Moments of a positive wave function for a sextic potential in three dimensions

(a) A particle in three dimensions has H = −∇² + V with V = r⁶ − r⁴ − 10r² (ħ²/2m = 1). E₀ is its lowest energy. Enclose E₀ by the method of Handy and Bessis, with no trial state.
(b) As in (a), with V = 4r⁶ − 2r⁴ − 10r².

Bounds are rounded outwards (lower ones down, upper ones up). Gaps and percentages come from the rounded numbers as printed.

(a) The ground state has no node, so work among radial states. Here ∇²ψ = ψ″ + 2ψ′/r, with weight r².

The lowest eigenfunction ψ is positive, so μₙ = (r²ⁿ e^(r²/4 − r⁴/4), ψ) are moments of a positive measure; set μ₀ = 1. Moving H onto the test function gives Eμₙ = (H(r²ⁿ e^(r²/4 − r⁴/4)), ψ), which fixes each next moment.

Eμ₀ = −3μ₀/2 − 21μ₁/4 gives μ₁ = (−4E − 6)/21. Now μ₁ ≥ 0, that is E ≤ −1.5.

Eμ₁ = −6μ₀ − 7μ₁/2 − 5μ₂/4 gives μ₂ = (16E² + 80E − 420)/105. By Cauchy–Schwarz, μ₀μ₂ − μ₁² ≥ 0, that is 32E² + 180E − 1125 ≥ 0. Its real zeros are near −9.3750 and 3.75. It is negative on [−9.37, −1.5], so E₀ < −9.37.

Eμ₂ = −20μ₁ − 11μ₂/2 + 11μ₃/4 gives μ₃ = (64E³ + 672E² − 1520E − 11640)/1155. By Cauchy–Schwarz, μ₁μ₃ − μ₂² ≥ 0, that is −128E⁴ − 1360E³ + 2740E² + 31800E − 49725 ≥ 0. Its real zeros are near −9.81710, −6.38, 1.54 and 4.03. It is negative for E ≤ −9.818, so E₀ > −9.818.

So −9.818 ≤ E₀ ≤ −9.370, a gap of 6.9% of the zero-point energy (6.45). Numerically (uncertified) E₀ ≈ −9.7391. On the same scale the lower bound misses it by 1.2%, and the upper bounds −1.500 and −9.370 by 128% and 5.7%.

(b) The lowest eigenfunction ψ is positive, so μₙ = (r²ⁿ e^(r²/4 − r⁴/2), ψ) are moments of a positive measure; set μ₀ = 1. Moving H onto the test function gives Eμₙ = (H(r²ⁿ e^(r²/4 − r⁴/2)), ψ), which fixes each next moment.

Eμ₀ = −3μ₀/2 − μ₁/4 gives μ₁ = −4E − 6. Now μ₁ ≥ 0, that is E ≤ −1.5.

Eμ₁ = −6μ₀ − 7μ₁/2 + 31μ₂/4 gives μ₂ = (−16E² − 80E − 60)/31. By Cauchy–Schwarz, μ₀μ₂ − μ₁² ≥ 0, that is −64E² − 196E − 147 ≥ 0. Its real zeros are near −1.75000 and −1.31. It is negative for E ≤ −1.751, so E₀ > −1.751.

Eμ₂ = −20μ₁ − 11μ₂/2 + 63μ₃/4 gives μ₃ = (−64E³ − 672E² − 11920E − 16200)/1953. By Cauchy–Schwarz, μ₁μ₃ − μ₂² ≥ 0, that is −256E⁴ − 2064E³ + 33716E² + 113160E + 87075 ≥ 0. Its real zeros are near −15.0, −1.68962, −1.35 and 9.96. It is negative on [−1.689, −1.5], so E₀ < −1.689.

So −1.751 ≤ E₀ ≤ −1.689, a gap of 0.97% of the zero-point energy (6.38). Numerically (uncertified) E₀ ≈ −1.7137. On the same scale the lower bound misses it by 0.58%, and the upper bounds −1.500 and −1.689 by 3.3% and 0.39%.